The Lipkin–Meshkov–Glick model with 50 fermions: bounds from sums of squares

50 fermions occupy two 50-fold levels a distance 200 apart, in the multiplet of largest quasi-spin. They have the pair-scattering term −(S₊² + S₋²)/2 and an exchange term −2 (S_x² + S_y²). On the 51 states of S = 25, with [S_x, S_y] = iS_z,
H = −3 S_x² − S_y² + 200 S_z.
Bound the lowest eigenvalue E.

Bounds are rounded outwards (lower ones down, upper ones up). Gaps and percentages come from the printed numbers, unless stated otherwise.

A coherent state along the unit vector n has ⟨S_x²⟩ = 612.5 n_x² + 12.5, so ⟨H⟩ = −1837.5 n_x² − 612.5 n_y² + 5000 n_z − 50. At n = (0, 0, −1), E ≤ −5050.00. At the unrounded minimum the curvatures of ⟨H⟩/S are 53.00 and 151.0, so harmonic fluctuations would lower its −5050.000 by (√151.0 − √53.00)²/4, to −5056.270 (uncertified). With m the projection on the unrounded best n, the states m = 24 and 23 lie 102 and 208 above m = 25, and |⟨25|H|23⟩| ≈ 35.0. Mixing m ≥ 23 gives E ≤ −5055.731, m ≥ 21 gives E ≤ −5056.164 and m ≥ 17 gives E ≤ −5056.191.

Berezin–Lieb. H is an integral over coherent-state projectors, which resolve the identity, of a function found by S_x → 26 n_x and S_x² → 26·26.5 n_x² − 13. So E is at least that function's minimum on the sphere. The function is −2067 n_x² − 689 n_y² + 5200 n_z + 52. Adding 2597.53 (n² − 1) and completing squares, E ≥ 52 − 2597.53 − 2600²/2597.53 ≥ −5148.01.

Real squares. Adding 3.92 times the Casimir S_x² + S_y² + S_z² = 650 gives H + 2548 = 0.92 S_x² + 2.92 S_y² + 3.92 S_z² + 200 S_z. Completing each square, E ≥ −2548 − 100²/3.92 ≥ −5099.03. Equality would need the sharp values S_x = 0, S_y = 0 and S_z ≈ −25.5, against ΔS_x ΔS_y ≥ |⟨S_z⟩|/2 ≈ 12.75.

Complex squares are positive too, and bring in the commutators:
A = 0.99 S_x − 1.72 iS_y, A†A = 0.9801 S_x² + 2.9584 S_y² + 1.7028 S_z,
B = 3.99 S_z + 99.14, B†B = 15.9201 S_z² + 791.1372 S_z + 9828.7396.
With 3.99 times the Casimir,
H + 2593.5 = 0.99 S_x² + 2.99 S_y² + 3.99 S_z² + 200 S_z = A†A/0.99 + B†B/3.99 + r S_y² − 99.14²/3.99,
where r = 2.99 − 1.72²/0.99 ≈ 0.0017 > 0. So E ≥ −2593.5 − 99.14²/3.99 ≥ −5056.85.

Diagonalization gives E ≤ −5056.19143, which is about 6.19 below the best coherent state's −5050.000. Gaps are shares of that 6.19. The ground state's unrounded moments give ⟨A†A/0.99⟩ ≈ 0.059, ⟨B†B/3.99⟩ ≈ 0.58 and ⟨r S_y²⟩ ≈ 0.013. The harmonic estimate is too low by 1.3%. The best sums of squares of polynomials of degree d in the spin give these bounds, beside the (uncertified) moments of their dual solutions. Each row has its own certificate, which isn't printed, so d = 1 can beat the rounded squares above.
d | operators | E ≥ | gap | ⟨S_x²⟩ | ⟨S_y²⟩ | ⟨S_z²⟩ | ⟨S_z⟩ | time
1 | 4 | −5056.80812 | 10% | 21.74 | 7.14 | 621.12 | −24.92 | 30 ms
2 | 9 | −5056.19145 | 0.00032% | 20.59 | 7.55 | 621.86 | −24.93 | 70 ms
exact | – | −5056.19144 | – | 20.59 | 7.55 | 621.86 | −24.93 | –

For other spins, with the linear terms multiplied by S/25, the energy, that scale and each method's gap are below. The row S = 25 uses the figures above, and the others unrounded ones.
S | E ≤ | scale | Berezin–Lieb | real squares | d = 1 | d = 2
6 | −301.19 | 1.20 | 1736% | 824% | 43% | ≤0.01%
25/2 | −1277.87 | 2.88 | 1567% | 735% | 20% | ≤0.01%
25 | −5056.19 | 6.19 | 1483% | 692% | 10% | 0.00032%
50 | −20112.86 | 12.9 | 1439% | 669% | 5.0% | ≤0.01%
100 | −80226.25 | 26.3 | 1416% | 658% | 2.5% | ≤0.01%